Jaynes–Cummings–Hubbard model on the simple cubic lattice at filling 2

Each site of the infinite simple cubic lattice holds any number of photons a, and one two-level atom with lowering operator σ, so that n = a†a + σ†σ counts excitations. A site has 6 neighbours.
H = −Σ_⟨ij⟩ K_ij + Σ u_i, with K_ij = a_i†a_j + h.c. and u = −200(a†σ + σ†a).
Bound e, the lowest energy per site at mean density ⟨n⟩ = 2.

Bounds and percentage ranges are rounded outwards (lower ends down, upper ends up). Gaps and other percentages come from the printed numbers.

Anderson's bound writes H as a sum of overlapping cluster Hamiltonians h, each at least its lowest level. A chemical potential handles the density: replacing u by v = u + 74n shifts e by 148. Each h conserves N = Σ n, so small N can be diagonalized (levels at or near the minimum are rounded down, to certified floors). For the tail of large N, h is bounded by a sum of one-site floors, since ±K_ij ≤ n_i + n_j, and a tangent to the lower polariton, −200√n, gives u ≥ −825/4 − (1600/33)n.
A bond has h = −K₁₂ + (1/6)(v₁ + v₂). For N = 0…6 the lowest levels are 0, −21.504, −42.075, −44.984, −46.4891, −46.328, −45.121. For whole n the floor is (322/99)n − 34.375 ≥ 3.2n − 34.375 on each end, so h ≥ 3.2N − 68.75, which is at least −46.35 from N = 7 on. So e ≥ −148 + 3 × (−46.4891) ≥ −287.468.

Trial states bound e from above. The best Gutzwiller product of one-site states that was found has probabilities P(0), P(1), … ≈ <0.001, 0.179, 0.653, 0.157, 0.011, <0.001, … with |⟨a⟩| = 1.00 and |⟨σ⟩| = 0.36. From its unrounded amplitudes, on-site energy −279.256 and hopping −6.007 give e ≤ −285.263. Products of clusters of 2 sites, holding 1/6 of the bonds, give −285.288. Those of 3 sites, holding 2/9 of the bonds, give −285.296.

In the table, a cluster's bonds first have equal weights within a class, each with its share of its ends. Then each u, n and bond gets its own weight. The chemical potential is optimized for every entry. Sectors up to the listed N are certified one by one, on symmetric states, which hold the lowest level by Perron–Frobenius. Gaps from the reweighted bounds to −285.296 are relative to T = 6.01, the size of the hopping energy in the cluster product.
clusters | sites | N ≤ | states in the largest sector | e ≥ (equal) | e ≥ (reweighted) | gap | seconds
bonds | 2 | 18 | 37 | −287.468 | −287.468 | 36% | 0.06
pairs of adjacent bonds | 3 | 23 | 1082 | −286.732 | −286.660 | 23% | 2
4-rings | 4 | 14 | 1033 | −286.374 | −286.374 | 18% | 0.6

At the optimum the 4-site cluster has N = 8, and P(n) ≈ <0.001, 0.143, 0.719, 0.134, 0.004, <0.001, …, against <0.001, 0.177, 0.656, 0.157, 0.010, <0.001, … in the cluster product. Thus −286.374 ≤ e ≤ −285.296, and the Gutzwiller bound is too high by 0.54% to 19% of T.

With the hopping scaled by s, using reweighted 4-rings:
s | e ≥ | Gutzwiller e ≤
1/4 | −283.059 | −282.842
1/2 | −283.745 | −282.940
3/4 | −284.895 | −283.882
5/4 | −288.044 | −286.843
3/2 | −289.825 | −288.537
2 | −293.578 | −292.124
As e is concave in s, the true hopping energy at s = 1 is at least (−293.578 + 285.296)/1 = −8.282 and at most (−285.296 + 283.745)/0.5 = −3.102.